Using the spin of an open shell in a 2-RDM bound: the out-of-plane π and unpaired electrons of triplet cyanoacetylene with its C1–C2 bond stretched to 2.05 Å

Triplet cyanoacetylene (C₃HN, SMILES C#CC#N, with its heavy atoms numbered from the left), with its C1–C2 bond stretched from 1.28 to 2.05 Å. It lies in the xy plane. Bond lengths in Å: C3–N 1.18. We keep 6 electrons in 6 localized ROHF/6-31G* orbitals of the triplet, and freeze the other 20. Filled in the mean field: 1 = πz(C3–N), 2 = πz(C1–C2). Half filled: 3 = sp(C1), 4 = sp(C2) + p(N). Empty: 5 = πz*(C1–C2), 6 = πz*(C3–N).

H = Σ h_pq E_pq + ½ Σ (pq|rs)(E_pq E_rs − δ_qr E_ps), where E_pq = a_p†a_q + b_p†b_q, and a and b annihilate up and down electrons. Our bounds are for this finite model, defined by these rounded integrals, with h_pq = h_qp, (pq|rs) = (qp|rs) = (rs|pq) and all others zero. Repulsion integrals under 4 were replaced by their mean field. All energies are in millihartree.
h11 = −1851, h22 = −1751, h33 = −1807, h44 = −1877, h55 = −1727, h66 = −1452, h12 = −77, h15 = 49, h16 = −93, h25 = 78, h26 = 9, h34 = 19, h56 = 84
(11|11) = 494, (11|22) = 203, (11|33) = 149, (11|44) = 303, (11|55) = 253, (11|66) = 499, (22|22) = 377, (22|33) = 389, (22|44) = 303, (22|55) = 378, (22|66) = 210, (33|33) = 587, (33|44) = 244, (33|55) = 350, (33|66) = 162, (44|44) = 501, (44|55) = 399, (44|66) = 300, (55|55) = 448, (55|66) = 252, (66|66) = 531
(12|12) = 18, (14|14) = 5, (15|15) = 28, (16|16) = 142, (23|23) = 27, (24|24) = 10, (25|25) = 136, (26|26) = 30, (34|34) = 7, (35|35) = 23, (45|45) = 21, (46|46) = 4, (56|56) = 20
(11|12) = −16, (11|15) = 55, (11|16) = −14, (11|25) = −64, (11|26) = 67, (11|56) = 37, (22|12) = 15, (22|15) = −34, (22|16) = 25, (22|25) = 37, (22|26) = −45, (22|34) = −5, (22|56) = −14, (33|15) = −31, (33|16) = 23, (33|25) = 112, (33|26) = −66, (33|34) = −10, (33|56) = −34, (44|12) = 34, (44|15) = −32, (44|16) = 26, (44|25) = −110, (44|34) = −10, (44|56) = 29, (55|12) = 36, (55|15) = −46, (55|16) = 46, (55|25) = −48, (55|26) = −33, (55|34) = −6, (55|56) = 12, (66|12) = −21, (66|15) = 56, (66|16) = −32, (66|25) = −52, (66|26) = 72, (66|56) = 33
(12|15) = −14, (12|16) = 36, (12|25) = −25, (12|26) = −7, (12|56) = 9, (14|45) = −5, (15|25) = 11, (15|26) = 18, (15|56) = 6, (16|25) = −9, (16|26) = −21, (16|56) = 30, (23|35) = 18, (23|36) = −8, (24|45) = −13, (25|26) = −30, (25|56) = −37, (26|56) = 10, (35|36) = −5, (35|45) = −6

How cheaply can we narrow the window on the energy E of the lowest triplet, and how much comes from its spin alone? The variational 2-RDM (two-electron reduced density matrix) lower bound, or bootstrap, is a semidefinite program. Its unknowns are the one- and two-body moments (expectation values), and it minimizes ⟨H⟩ under conditions that the true state meets. The moments that it finds, the minimizer, need not be those of any state. They can be taken real, and averaged over spin rotations and the changes of orbitals' signs that leave H unchanged. For an open shell, averaging over rotations makes the program smaller but the bound weaker. We start with the sum rules ⟨N⟩ = 6, ⟨E_pq N⟩ = 6⟨E_pq⟩ and ⟨S²⟩ = 2, and with ⟨O†O⟩ ≥ 0 for every O that removes two electrons (the P condition), adds two (Q) or moves one (G). Our plan from the start is to take the state with Sz = S in place of the average over rotations. In the first step we compare that with some cheap conditions, and then we set a target for the gap. At each later step we try further conditions, going on to larger ones, up to a limit, if none gains much. We shortlist them by their results, and from that list keep the cheapest that meets the target, or else the cheapest that gains at least half as much as the best.

For orbital 1, say, α1 = a1†a1, β1 = b1†b1, α1′ = 1 − α1, n1 = E11, m1 = 2 − n1, q1 = n1 − 1, S1 is its spin, and z1, s1 and d1 project on zero, single and double occupation. A configuration lists the number of electrons in each orbital. The upper bound comes from a trial state, here the lowest triplet eigenvector, at −6879.33. Its main configurations, with their weights rounded down, are 221100 56.3%, 211110 18.5%, 201120 11.3%, 201111 3.9%, 211101 3.8%, 111111 1.8%. Numbers are computed in floating point unless they are called proved. Proved bounds are rounded outwards. Unproved energies and gains can be off by 1 in their last digit, as we round them so that they add up. Working uses the printed numbers, an expectation value given without working uses the unrounded moments, and a 0 may be a small number rounded.

Step 1. P, Q and G give −6895.84, which leaves a gap of 16.51. We show a few of the moments, rounded, in units of 10⁻³. We mostly pick ones that differ a lot from the trial state's, or that a test below depends on.
moment | meaning | trial state | minimizer
z1 | πz(C3–N) empty | 24 | 35
m1n6 | holes in πz(C3–N) times electrons in πz*(C3–N) | 133 | 158
S1·S3 | spin correlation of πz(C3–N) and sp(C1) | −6 | −16
S3·S4 | spin correlation of sp(C1) and orbital 4 | 30 | 186
S3·S5 | spin correlation of sp(C1) and πz*(C1–C2) | −29 | 28
S5·S6 | spin correlation of πz*(C1–C2) and πz*(C3–N) | −37 | −56
E52² | a pair from πz(C1–C2) to πz*(C1–C2) | −523 | −625
Against the trial state, the minimizer changes the terms of H that move no electrons by +18.4. Among the others, it saves most on moving a pair from πz(C1–C2) to πz*(C1–C2) (−13.9), then an electron from πz(C1–C2) to πz*(C1–C2) (−5.9), then an electron from πz(C1–C2) to πz*(C3–N) (−5.1).

In this step we search separately for inequalities that involve the total spin, and reserve up to two numbered tests for them, even if other kinds of test promise more. To find the other numbered tests, we scan thousands of simple inequalities at the minimizer, and pick a few that it breaks, favouring short ones with a large estimated gain.

(1) While πz(C3–N) holds one electron, the other orbitals have spin ½ or 3/2, to make 1 in all. Then S1·S = ½(S² + S1² − (S − S1)²) is 1 or −½. So S1·S ≥ −½ s1.
⟨S1·S⟩ = ⟨¾ s1 + S1·S2 + S1·S3 + S1·S4 + S1·S5 + S1·S6⟩ = ¾(20) + (−15) + (−16) + (−5) + (−18) + 4 = −35
⟨½ s1 + S1·S⟩ = ½(20) + (−35) = −25, which is impossible. The trial state gives 19. Mixing in 25/44 ≈ 57% of the trial state would repair it, so alone it can close at most that much of the gap.

(2) An odd number of electrons in πz(C3–N), πz*(C1–C2) and πz*(C3–N) leaves a net spin. With Y = m1 − n5 − n6 + 1 and T = S1 + S5 + S6, Y + 2Tz is odd, so its square is at least 1, and averaging over rotations gives 3Y² + 4T² ≥ 3.
⟨Y²⟩ = ⟨1 + 3 m1 − n5 − n6 + 2 z1 + 2 d5 + 2 d6 − 2 m1n5 − 2 m1n6 + 2 n5n6⟩ = 1000 + 3(91) − 469 − 176 + 2(35) + 2(172) + 2(42) − 2(66) − 2(158) + 2(110) = 898
⟨T²⟩ = ⟨¾ s1 + ¾ s5 + ¾ s6 + 2 S1·S5 + 2 S1·S6 + 2 S5·S6⟩ = ¾(20) + ¾(126) + ¾(92) + 2(−18) + 2(4) + 2(−56) = 38.5
⟨3Y² + 4T² − 3⟩ = 3(898) + 4(38.5) − 3000 = −152, which is impossible. The trial state gives 48.

(3) W = 2 S1·S5 + S1·S2 vanishes unless πz(C3–N) has an unpaired electron. If only orbital 5 has one too, W ≥ −3/2, and if only 2 has, W ≥ −¾. If both have, W is ¾ in the quartet and −¾ ± ½√3 in the doublets. So, rounding down, W ≥ −(13/8) s1.
⟨(13/8) s1 + 2 S1·S5 + S1·S2⟩ = (13/8)(20) + 2(−18) + (−15) = −18.5, which is impossible. The trial state gives 19.3.

Erdahl's T2 condition is ⟨O†O + OO†⟩ ≥ 0 for any sum O of products of a creator followed by two annihilators. The three-body terms cancel. T2′ extends T2 by letting each of its two squares add its own single annihilators, on any of the same orbitals, to O. Braces limit O to some orbitals. Three sets in braces give the orbitals for each of O's three factors. Doublet or quartet limits O to that spin. We can ask that a few orbitals have a positive reduced density matrix, with only the electron numbers and spins that the other orbitals can complete. Its higher moments are new unknowns, shared with any other condition on those orbitals.
A condition's cost is its number of Lagrange multipliers: one for an equation or inequality, and r(r + 1)/2 for each spin block with r rows, which makes 2034 for P, Q and G. Its least eigenvalue is that of its matrix at the current minimizer, in the moments' units, with a row for each distinct product of operators. Its gain is the rise in the bound when we add it and solve again. A density matrix has a row for each allowed state. Higher moments are chosen to make the least eigenvalue as large as possible, even where kept conditions share them.
Instead of averaging over rotations, we can take the member |ψ⟩ of the multiplet with Sz = S. Its up and down moments are then separate unknowns, the sum rules say that N↑ − 4, N↓ − 2 and S₊ = Σ a_p†b_p annihilate it, and each block has one change in Sz instead of one spin.
To search for good orbitals for a type of condition, we estimate the gains of many choices, solve with up to three of the most promising, and list the best. Other candidates may just take the orbitals of a numbered test. In all we solve with 14 conditions, and list 10.
condition | cost | least eigenvalue | gain
(1) alone | 1 | – | 0.05
(1) for every choice of orbitals | 6 | – | 0.05
density matrix of {2,3,5} | 103 | −6.1 | 1.35
density matrix of {1,5,6} | 103 | −0.53 | 0.64
density matrix of {1,2,5} | 103 | −0.89 | 1.05
(3) for every choice of orbitals | 120 | – | 0.26
density matrices of {1,2,5}, {2,3,4}, {2,3,5} and {3,4,5} | 412 | −7.8 | 3.96
T2′ on {2,3,5} | 606 | −71 | 0.91
quartet T2 on {1,4,5,6}†{1,4,5,6}{2,4,5,6} | 820 | −20 | 2.70
P, Q and G for Sz = S | 5772 | – | 12.97
Taking Sz = S gains most in this table, but we put a low cap on the others' cost. Adding all of T1 instead, as defined below, would gain 13.00 at a cost of 2695. As planned, we take Sz = S from now on, and the gap falls to 3.54. We set a target of 0.7.

Step 2. The unit is now 10⁻⁴.
moment | meaning | trial state | minimizer
s3 | sp(C1) singly occupied | 9999 | 9901
q4n6 | excess electrons in orbital 4 times electrons in πz*(C3–N) | 0 | 47
α2 − β2 | spin density of πz(C1–C2) | 2243 | 2344
α3 − β3 | spin density of sp(C1) | 7561 | 7479
E61² | a pair from πz(C3–N) to πz*(C3–N) | −2828 | −3114

(4) X = α4 + β4 − β6 takes integer values, so X(X − 1) ≥ 0.
⟨½X(X − 1)⟩ = ⟨β6 + α4β4 − α4β6 − β4β6⟩ = 724 + 5 − 686 − 68 = −25, which is impossible. The trial state gives 0.1.

(5) An orbital that is empty or doubly occupied acts as a spin ½ (Anderson's pseudospin), which adding a pair flips. W = ¼[(n4 − 1)(n6 − 1) + (E46² + E64²)] is a product of the pseudospins of orbital 4 and πz*(C3–N). It is ¼ or −¾ if neither is singly occupied, and otherwise 0. So W ≤ ¼(1 − s4).
⟨¼(1 − s4) − W⟩ = ⟨¼ α6 + ¼ β6 + ½ α4β4 − ¼ α4α6 − ¼ β4α6 − ¼ α4β6 − ¼ β4β6 − a6†b6†b4a4⟩ = ¼(1078) + ¼(724) + ½(5) − ¼(885) − ¼(210) − ¼(686) − ¼(68) − 2 = −11.25, which is impossible. The trial state gives 0.1.

T1 is like T2, but for products of three annihilators. Spin-resolved P, Q and G count only the part of O|ψ⟩ whose spin equals its Sz = M ≥ 0. With O′ = [S₊, O] and O″ = [S₊, O′], its squared norm is ⟨O†O⟩ − ⟨O′†O′⟩/(2M + 2) + ⟨O″†O″⟩/(2(2M + 2)(2M + 3)).
We solve with 14 conditions, and list 10.
condition | cost | least eigenvalue | gain
(5) alone | 1 | – | 0.01
(4) for every choice of orbitals | 30 | – | 0.01
(5) for every choice of orbitals | 30 | – | 0.01
T2 on {4,6} | 116 | −24 | 0.01
density matrix of {1,2,6} | 205 | – | 0.62
T2′ on {2,5}†{1}{1,5,6} | 526 | −52 | 0.12
T1 on {1,2,5,6} | 620 | −141 | 1.77
spin-resolved P | 906 | −41 | 0.12
spin-resolved Q | 906 | −26 | 0.11
spin-resolved G | 3960 | −116 | 0.43
We keep T1 on {1,2,5,6}, and the gap falls to 1.77.

Step 3.
moment | meaning | trial state | minimizer
q4 | excess electrons in orbital 4 | −1 | −99
s4 | orbital 4 singly occupied | 9999 | 9870
α2 − β2 | spin density of πz(C1–C2) | 2243 | 2379
α3 − β3 | spin density of sp(C1) | 7561 | 7418
E51 | an electron from πz(C3–N) to πz*(C1–C2) | −259 | −380

(6) X = α4 + β4 − α1′ takes integer values, so X(X − 1) ≥ 0.
⟨½X(X − 1)⟩ = ⟨α1′ − α1′α4 − α1′β4 + α4β4⟩ = 413 − 404 − 47 + 16 = −22, which is impossible. The trial state gives 0.1.

The Brillouin conditions are ⟨[H, E_pq]⟩ = 0, which holds in any eigenstate.
We solve with 13 conditions, and list 10.
condition | cost | least eigenvalue | gain
Brillouin conditions | 15 | – | 0.00
density matrix of {1,4} | 26 | – | 0.01
T1 on {2,3,5} | 92 | −14 | 0.02
T2 on {1,3} | 116 | −7.8 | 0.00
density matrix of {1,2,6} | 205 | – | 0.15
T1 on {3}{2,3,5}{1,2,5,6} | 492 | −58 | 0.52
T2′ on {3,5}†{4}{1,2,4} | 620 | −4.9 | 0.00
spin-resolved P | 906 | −38 | 0.04
spin-resolved Q | 906 | −18 | 0.04
spin-resolved G | 3960 | −52 | 0.16
We keep T1 on {3}{2,3,5}{1,2,5,6}, and the gap falls to 1.25.

Step 4.
moment | meaning | trial state | minimizer
s4 | orbital 4 singly occupied | 9999 | 9860
α2 − β2 | spin density of πz(C1–C2) | 2243 | 2339
α4 − β4 | spin density of orbital 4 | 8026 | 7904
S3·S6 | spin correlation of sp(C1) and πz*(C3–N) | −167 | −229
E51 | an electron from πz(C3–N) to πz*(C1–C2) | −259 | −345
Against the trial state, the minimizer changes the terms of H that move no electrons by +1.87. Among the others, it saves most on moving an electron from πz(C3–N) to πz*(C1–C2) (−0.95), then a pair from πz(C3–N) to πz*(C3–N) (−0.80), then an electron from πz*(C1–C2) to πz*(C3–N) (−0.70).

We solve with 19 conditions, and list 11.
condition | cost | least eigenvalue | gain
T1 on {4}{1,2}{5,6} | 176 | −25 | 0.09
density matrix of {1,5,6} | 205 | – | 0.11
T2′ on {3,4} | 216 | −1.6 | 0.00
T1 on {4}{1,2,5,6}{1,2,5,6} | 548 | −38 | 0.33
T1 on {1,4,5,6} | 620 | −22 | 0.03
spin-resolved Q | 906 | −17 | 0.03
spin-resolved P | 906 | −23 | 0.02
T2 on {1,2,5}†{1,6}{1,5,6} | 1212 | −7.1 | 0.03
T1 on {1,2,4,5,6} | 2660 | −38 | 0.38
T2′ on {1,2,5,6}†{1,5,6}{1,5,6} | 3348 | −22 | 0.24
spin-resolved G | 3960 | −34 | 0.12
We keep T1 on {4}{1,2,5,6}{1,2,5,6}, and the gap falls to 0.92.

Step 5.
moment | meaning | trial state | minimizer
s4 | orbital 4 singly occupied | 9999 | 9936
α2 − β2 | spin density of πz(C1–C2) | 2243 | 2283
α3 − β3 | spin density of sp(C1) | 7561 | 7535
S3·S6 | spin correlation of sp(C1) and πz*(C3–N) | −167 | −207
E61² | a pair from πz(C3–N) to πz*(C3–N) | −2828 | −2872

We solve with 12 conditions, and list 9.
condition | cost | least eigenvalue | gain
density matrix of {3,4,5} | 205 | – | 0.03
spin-resolved Q | 906 | −10 | 0.01
spin-resolved P | 906 | −13 | 0.02
T1 on {1,2,4,5,6} | 2660 | −13 | 0.05
T2′ on {1,2,3,4,5,6}†{3}{3,4,5} | 3126 | −11 | 0.00
spin-resolved G | 3960 | −21 | 0.07
T2 on {1,2,5,6}†{1,2,6}{1,2,5,6} | 7740 | −15 | 0.25
all of T1 | 8610 | −36 | 0.21
T2′ on {1,2,5,6} | 9912 | −30 | 0.34
The last addition has cut the gain of T1 on {1,2,4,5,6} from 0.38 to 0.05. We keep T2 on {1,2,5,6}†{1,2,6}{1,2,5,6}, and the gap falls to 0.67.

That meets the target. All three spin-resolved conditions, in place of our additions, would leave 3.02. Leaving out each addition in turn would lose 0.24, 0.17, 0.10 and 0.25. For comparison, P, Q and G for Sz = S would leave 0.71 with all of T1 at a cost of 8610, or 0.07 with all of T2′ at a cost of 109632.

For the conditions that we kept, the Lagrange multipliers write H as a constant plus terms with nonnegative expectation values (a sum-of-squares certificate, too long to print). Rounding them and the trial state, checking in exact arithmetic and rounding the result outwards proves −6880.01 ≤ E ≤ −6879.33.
Evaluating the certificate in the trial state shows where the remaining gap is, rounded so as to add up: 0.09 in P, 0.05 in Q, 0.30 in G, 0.02 in T1 on {1,2,5,6}, 0.03 in T1 on {3}{2,3,5}{1,2,5,6}, 0.05 in T1 on {4}{1,2,5,6}{1,2,5,6} and 0.13 in T2 on {1,2,5,6}†{1,2,6}{1,2,5,6}.